The magnetization curve of the spin-(½, ½, 1) Heisenberg distorted diamond chain

Each cell n ∈ ℤ has spins aₙ, bₙ and cₙ of lengths ½, ½ and 1 (ħ = 1), and

H = H₀ − h Sᶻ_total, with H₀ = Σₙ [aₙ·bₙ + cₙ·aₙ₊₁ − 0.75 bₙ·cₙ + 0.5 (aₙ·cₙ + bₙ·aₙ₊₁)].

Bound M, the ground state's Sᶻ per cell, for h ≥ 0.

Bounds on energies, M and h are rounded outwards (lower ones down, upper ones up). Widths come from the printed bounds.

Let e(h) be the ground-state energy per cell. At h = 1.75, the translates of

K = a₂·b₂ + 0.5 c₁·a₂ + 0.5 c₂·a₃ − 0.8 b₁·c₁ + 0.05 b₂·c₂ + 0.5 a₂·c₂ + 0.5 b₂·a₃ − 0.9 aᶻ₂ − 0.85 aᶻ₃ + 0.2 bᶻ₁ − 1.95 bᶻ₂ − 0.4 cᶻ₁ − 1.35 cᶻ₂

add up to H. The lowest sectors of K begin at −3.207 for total Sᶻ = 0 (36 states), −3.517 for 1 (30), −3.6594 for 2 (17) and −3.6590 for 3 (6). So e(1.75) ≥ −3.660.

Below, L ≤ e comes in the same way from clusters of up to ten spins, with optimized weights. These are separate certificates, which are not printed, and L(1.75) = −3.63865 improves on the bound from K. A matrix-product state with ⟨H₀⟩ ≤ ε and magnetization m (both rounded safely) gives e ≤ U = ε − hm, rounded up. Reversing all spins shows that M ≥ 0 for h > 0. A ground state at h is a trial state at h′, so (h′ − h)M ≤ U(h) − L(h′), and the best h′ on each side gives the last column. A cluster certificate proves M = 2 for h > 3.001.

h | ε | m | U | L | proved M
0 | −1.8877 | 1 | −1.8877 | −1.8961 | within ±1.01
0.25 | −1.8877 | 1 | −2.1377 | −2.1402 | 0.966 to 1.001
0.5 | −1.8877 | 1 | −2.3877 | −2.3891 | 0.990 to 1.001
0.75 | −1.88775 | 1 | −2.63775 | −2.63869 | 0.9951 to 1.0009
1 | −1.88775 | 1 | −2.88775 | −2.88849 | 0.9973 to 1.0012
1.25 | −1.88775 | 1 | −3.13775 | −3.13839 | 0.9982 to 1.0018
1.5 | −1.88775 | 1 | −3.38775 | −3.38842 | 0.9987 to 1.0033
1.75 | −1.88775 | 1 | −3.63775 | −3.63865 | 0.9990 to 1.0066
2 | −1.8877 | 1 | −3.8877 | −3.8894 | 0.999 to 1.047
2.25 | −1.629 | 1.116 | −4.14 | −4.1493 | 1.00 to 1.31
2.5 | −1.0329 | 1.3687 | −4.4546 | −4.467 | 1.22 to 1.51
2.75 | −0.504 | 1.57 | −4.8215 | −4.8313 | 1.41 to 1.72
3 | 0.75001 | 2 | −5.24999 | −5.25001 | 1.67 to 2
3.25 | 0.75 | 2 | −5.75 | −5.75 | 2

The trial energy −1.88775 − h exceeds L(0.25) by at most 0.00245 and L(2) by at most 0.00165, so 1 − 0.00245/(h − 0.25) ≤ M ≤ 1 + 0.00165/(2 − h) in between. For 0.5 ≤ h ≤ 1.5, this keeps M within 0.990 to 1.004, where 1 is 1/2 of saturation. The trial state at h = 0.75 has, averaged over n, ⟨aᶻₙ⟩ = −0.347, ⟨bᶻₙ⟩ = 0.451, ⟨cᶻₙ⟩ = 0.897, ⟨aₙ·bₙ⟩ = −0.362, ⟨cₙ·aₙ₊₁⟩ = −0.751, ⟨bₙ·cₙ⟩ = 0.488, ⟨aₙ·cₙ⟩ = −0.537 and ⟨bₙ·aₙ₊₁⟩ = −0.281.

At h = 1, the rows 0.5 and 1.75 give (−2.3891 + 2.88775)/0.5 ≤ M ≤ (−2.88775 + 3.63865)/0.75. That interval depends on the cluster (a run of sites in the order a₁, b₁, c₁, a₂, …) as follows. The row b₁…a₃ beats the −3.660 of K on the same cluster, because K has simple weights in place of the optimal ones.

best of up to three clusters of each length, by the sum of both L | L(0.5) | L(1.75) | M(1) | width, as a part of saturation | time
a₁…a₂ | −2.664 | −3.708 | 0.44 to 1.10 | 33% | 0.04 s
c₁…a₃ | −2.469 | −3.669 | 0.83 to 1.05 | 11% | 0.07 s
b₁…a₃ | −2.409 | −3.659 | 0.957 to 1.029 | 3.6% | 0.1 s
a₁…a₃ | −2.3948 | −3.6412 | 0.985 to 1.005 | 1.0% | 0.2 s
b₁…c₃ | −2.3906 | −3.6445 | 0.994 to 1.009 | 0.75% | 0.5 s
b₁…a₄ | −2.3905 | −3.6406 | 0.9945 to 1.0038 | 0.47% | 2 s
first table (up to 10 spins) | −2.3891 | −3.63865 | 0.9973 to 1.0012 | 0.20% | 4 s

The rounded table can't prove an exactly flat plateau, but it limits how wide one can be. A state of magnetization M has ⟨H₀⟩ ≥ L + hM for every row of the first table. To be a ground state it must lie at or below every trial energy, which is possible only between the fields listed here for chosen values of M.

M | ⟨H₀⟩ ≥ | lowest h | highest h
0 | −1.8961 | 0 | (−1.88775 + 1.8961)/1 ≤ 0.01
1 | −1.88839 | 0 | (−1.629 + 1.88839)/(1.116 − 1) ≤ 2.24